Two-electron density-matrix bounds for triplet AsF, (8e, 6o)

The bond length is set to 1.75 Å. H is the Coulomb Hamiltonian of 8 electrons in the 6 natural orbitals of a ³A₂ CASSCF/cc-pVDZ solution, with 17 inner orbitals (10 a₁, 1 a₂, 3 b₁, 3 b₂) kept full. This finite model is defined by its integrals in double precision, and its lower bounds say nothing about the continuum.

Orbitals (C2v labels; main atomic weights):
1 (b₁), 2 (b₂): F 2pπ
3 (a₁): σ; F 2p 76%, As 4p 20%
4 (b₁), 5 (b₂): As 4pπ
6 (a₁): σ*; As 4p 55%, F 2p 14%, non-valence 22%

The determinant Φ with occupations |222110⟩ and unpaired spins up lies at −2333.6013 hartree. E is H's lowest triplet eigenvalue, in millihartree (mEh) from there, and −E will be called the correlation energy. How closely does each positivity condition bound E, and what does it forbid?

Energy bounds are rounded outwards (lower ones down, upper ones up). The gaps and percentages that follow come from the printed numbers, and are rounded down where marked ≥.

⟨H⟩ is linear in the one- and two-electron density matrices (the moments), so its minimum under conditions that every state obeys is a lower bound, here certified in interval arithmetic. The minimizing moments are called the optimum. With annihilators a, occupations n = a†a and their total N, ⟨B†B⟩ ≥ 0 for any linear combination B of monomials aa (D), a†a† (Q) or a†a (G). For aaa (T1) or a†aa (T2), the three-electron terms cancel in ⟨B†B + BB†⟩ ≥ 0. With S_z = S = 1, the sum rules are ⟨X(N↑ − 5)⟩ = ⟨X(N↓ − 3)⟩ = ⟨XS₊⟩ = 0 for X = 1 or a†a. They fix 10 ↑↑, 15 ↑↓ and 3 ↓↓ electron pairs, and 0, 3 and 3 hole pairs. The 276 distinct moments fill blocks of these sizes.
operators | A₁ | A₂ | B₁ | B₂
D, Q, ΔS_z = 0 | 12 | 8 | 8 | 8
D, Q, ΔS_z = ±1 | 3 | 4 | 4 | 4
G, ΔS_z = 0 | 24 | 16 | 16 | 16
G, ΔS_z = ±1 | 12 | 8 | 8 | 8
T1, ΔS_z = ±1/2 | 22 | 24 | 22 | 22
T1, ΔS_z = ±3/2 | 4 | 8 | 4 | 4
T2, ΔS_z = ±1/2 | 78 | 72 | 78 | 78
T2, ΔS_z = ±3/2 | 22 | 24 | 22 | 22

H couples Φ by V = 194 mEh to a function with occupations |220112⟩ that lies Δ = 1710 above it, so those two alone reach about Δ/2 − √(V² + Δ²/4) = −22. Full CI (28 ³A₂ functions) gives a state Ψ with the leading weights |222110⟩ 0.981, |220112⟩ 0.011, |121211⟩ 0.0030, |211121⟩ 0.0030, |112220⟩ 0.00040, |221111⟩ 0.00038 and occupations 1.996, 1.996, 1.970, 1.004, 1.004, 0.030. Ψ proves E ≤ −31.9793 and is numerically exact, so a lower bound's gap to that is its own slack. Among cheaper upper bounds, CISD (18 functions) gives −30.89 and CISDT (27 functions) gives −31.9773, with excitations counted by orbital occupations.

In the ladder, Pauli caps each spin orbital at one electron. An eigenvalue is the least value of a condition's mean square over B with coefficients of norm 1, and the last column has those below −10⁻⁵ of the next two conditions, at each optimum.
conditions | E ≥ | gap | gap over −E | seconds | eigenvalues
D | −4054 | 4022.0207 | 12577% | 0.03 | Q −3.0, G −8.8
D+Pauli | −3262 | 3230.0207 | 10100% | 0.04 | Q −1.0, G −5.0
DQ | −93.2 | 61.2207 | 191% | 0.05 | G −0.25, T1 −0.11
DG | −32.564 | 0.5847 | 1.8% | 0.08 | Q −0.0020, T1 −0.0014
DQG | −32.1701 | 0.1908 | 0.60% | 0.1 | T1 −0.00007, T2 −0.00017
DQG+T1 | −32.1503 | 0.1710 | 0.53% | 0.2 | T2 −0.00013
DQG+T2 | −31.9813 | 0.0020 | 0.0063% | 0.8 | –
DQG+T1+T2 | −31.9813 | 0.0020 | 0.0063% | 0.8 | –

D alone lets orbital 3 [σ] hold 2.96 electrons, and Pauli closes 20% of the D gap.

The D+Pauli optimum violates Q, for example on orbitals 1 [F 2pπ] and 4 [As 4pπ]. For B = a†₁↑a†₄↑, B†B = (1−n₁↑)(1−n₄↑) = 1 − n₁↑ − n₄↑ + n₁↑n₄↑ has the rounded mean 0.000 in Ψ, but −0.779 in that optimum. In all, Q closes 98% of the D+Pauli gap. Imposing this inequality alone gains next to nothing. All of Q on these 2 orbitals gives E ≥ −3105, or 5.0% of the gain from Q.

The DQ optimum violates G, for example on orbitals 1 [F 2pπ], 3 [σ], 4 [As 4pπ] and 6 [σ*]. Take B₁ = a†₆↑a₃↑, B₂ = a†₄↓a₁↓ and B₃ = a†₃↓a₆↓.
rounded mean of | Ψ | DQ
B₁†B₁ = n₃↑(1−n₆↑) = n₃↑ − n₃↑n₆↑ | 0.984 | 0.958
B₂†B₂ = n₁↓(1−n₄↓) = n₁↓ − n₁↓n₄↓ | 0.996 | 0.922
B₃†B₃ = (1−n₃↓)n₆↓ = n₆↓ − n₃↓n₆↓ | 0.014 | 0.041
B₁†B₂ = a†₃↑a₆↑a†₄↓a₁↓ = −a†₃↑a†₄↓a₆↑a₁↓ | −0.005 | −0.005
B₁†B₃ = a†₃↑a₆↑a†₃↓a₆↓ = a†₃↑a†₃↓a₆↓a₆↑ | −0.105 | −0.198
B₂†B₃ = a†₁↓a₄↓a†₃↓a₆↓ = a†₁↓a†₃↓a₆↓a₄↓ | 0.034 | 0.193
For B = B₁ − B₂ + 4B₃, the last column gives ⟨B†B⟩ = 0.958 + 0.922 + 16×0.041 + 2×0.005 − 8×0.198 − 8×0.193 = −0.582, against 1.102 in Ψ. In all, G closes 99.7% of the DQ gap. Imposing this 3×3 block alone gives E ≥ −82.4, or 18% of the gain from G. All of G on these 4 orbitals gives E ≥ −60.2, or 54% of that gain.

The DG optimum violates Q, for example on orbitals 3 [σ] and 6 [σ*]. Take B₁ = a†₆↑a†₆↓ and B₂ = a†₃↑a†₃↓.
rounded mean of | Ψ | DG
B₁†B₁ = (1−n₆↑)(1−n₆↓) = 1 − n₆↑ − n₆↓ + n₆↑n₆↓ | 0.9816 | 0.9811
B₂†B₂ = (1−n₃↑)(1−n₃↓) = 1 − n₃↑ − n₃↓ + n₃↑n₃↓ | 0.0116 | 0.0109
B₁†B₂ = a₆↓a₆↑a†₃↑a†₃↓ = a†₃↑a†₃↓a₆↓a₆↑ | −0.1050 | −0.1067
In the last column the cross term's size exceeds the Cauchy–Schwarz limit √(0.9811×0.0109) = 0.1034. For B = B₁ + 8B₂, ⟨B†B⟩ = 0.9811 + 64×0.0109 − 16×0.1067 = −0.0285, against 0.0440 in Ψ. In all, Q closes 67% of the DG gap. Imposing this 2×2 block alone gives E ≥ −32.505, or 15% of the gain from Q. All of Q on these 2 orbitals gives E ≥ −32.398, or 42% of that gain.

The DQG optimum violates T1, for example on orbitals 1, 2 [F 2pπ], 3 [σ] and 6 [σ*]. Take B₁ = a₃↓a₂↓a₂↑, B₂ = a₃↓a₁↓a₁↑ and B₃ = a₆↓a₆↑a₃↓ (braces are anticommutators).
rounded mean of | Ψ | DQG
{B₁†, B₁} = n₂↑n₂↓n₃↓ + (1−n₂↑)(1−n₂↓)(1−n₃↓) = 1 − n₂↑ − n₂↓ − n₃↓ + n₂↑n₂↓ + n₂↑n₃↓ + n₂↓n₃↓ | 0.98323 | 0.98300
{B₂†, B₂} = n₁↑n₁↓n₃↓ + (1−n₁↑)(1−n₁↓)(1−n₃↓) | 0.98323 | 0.98300
{B₃†, B₃} = n₃↓n₆↑n₆↓ + (1−n₃↓)(1−n₆↑)(1−n₆↓) | 0.00029 | 0.00023
{B₁†, B₂} = [n₃↓ + (1−n₃↓)]a†₂↑a†₂↓a₁↓a₁↑ = a†₂↑a†₂↓a₁↓a₁↑ | 0.00014 | 0.00014
{B₁†, B₃} = [n₃↓ + (1−n₃↓)]a†₂↑a†₂↓a₆↓a₆↑ = a†₂↑a†₂↓a₆↓a₆↑ | −0.01190 | −0.01182
{B₂†, B₃} = [n₃↓ + (1−n₃↓)]a†₁↑a†₁↓a₆↓a₆↑ = a†₁↑a†₁↓a₆↓a₆↑ | −0.01190 | −0.01182
For B = B₁ + B₂ + 65B₃, the last column gives ⟨B†B + BB†⟩ = 0.98300 + 0.98300 + 4225×0.00023 + 2×0.00014 − 130×0.01182 − 130×0.01182 = −0.13517, against 0.09799 in Ψ. In all, T1 closes 10% of the DQG gap. Imposing this 3×3 block alone gives E ≥ −32.1635, or 33% of the gain from T1. All of T1 on these 4 orbitals gives E ≥ −32.1628, or 37% of that gain.

The DQG optimum violates T2, for example on orbitals 1 [F 2pπ], 3 [σ], 4 [As 4pπ] and 6 [σ*]. Take B₁ = a†₆↑a₃↓a₁↓ and B₂ = a†₁↑a₄↓a₁↓.
rounded mean of | Ψ | DQG
{B₁†, B₁} = n₁↓n₃↓(1−n₆↑) + (1−n₁↓)(1−n₃↓)n₆↑ = n₆↑ + n₁↓n₃↓ − n₁↓n₆↑ − n₃↓n₆↑ | 0.981392 | 0.981106
{B₂†, B₂} = (1−n₁↑)n₁↓n₄↓ + n₁↑(1−n₁↓)(1−n₄↓) | 0.000044 | 0.000028
{B₁†, B₂} = [n₁↓ + (1−n₁↓)]a†₁↑a†₃↓a₆↑a₄↓ = a†₁↑a†₃↓a₆↑a₄↓ | −0.006394 | −0.007119
In the last column the cross term's size exceeds the Cauchy–Schwarz limit √(0.981106×0.000028) = 0.005241. For B = B₁ + 97B₂, ⟨B†B + BB†⟩ = 0.981106 + 9409×0.000028 − 194×0.007119 = −0.136528, against 0.154952 in Ψ. In all, T2 closes 99% of the DQG gap. Imposing this 2×2 block alone gives E ≥ −32.1686, or 0.8% of the gain from T2. All of T2 on these 4 orbitals gives E ≥ −32.1668, or 1.7% of that gain.

T2 closes 99% of the DQG+T1 gap. Its eigenvalue −0.00013 at that optimum belongs to B = 0.59 n₆↓a₃↓ + 0.55 a†₆↑a₆↓a₃↑ − 0.31 n₃↑a₃↓ + 0.22 n₆↑a₃↓ − 0.15 a†₃↑a₆↑a₃↓ + …

The optima's moments, here and above, are uncertified. In this selection, n with no arrow counts both spins, and S is an orbital's spin.
rounded mean of | Ψ | DQG+T1+T2 | DQG+T1 | DQG | DQ
n₁, n₂ | 1.996 | 1.996 | 1.996 | 1.996 | 1.922
n₃ | 1.970 | 1.970 | 1.970 | 1.970 | 1.918
n₄, n₅ | 1.004 | 1.004 | 1.004 | 1.004 | 1.078
n₆ | 0.030 | 0.030 | 0.031 | 0.031 | 0.083
a†₆↑a†₆↓a₃↓a₃↑ | −0.105 | −0.105 | −0.106 | −0.106 | −0.198
a†₆↑a†₆↓a₁↓a₁↑ | −0.012 | −0.012 | −0.012 | −0.012 | −0.012
S₄·S₅ | 0.248 | 0.248 | 0.248 | 0.248 | 0.217
S₃·S₆ | −0.004 | −0.004 | −0.005 | −0.005 | 0.000

So −31.9813 ≤ E ≤ −31.9793. CISD provably holds at least 30.89/32.1701 ≥ 96.0% of the correlation energy by DQG, and 30.89/31.9813 ≥ 96.5% by DQG+T1+T2.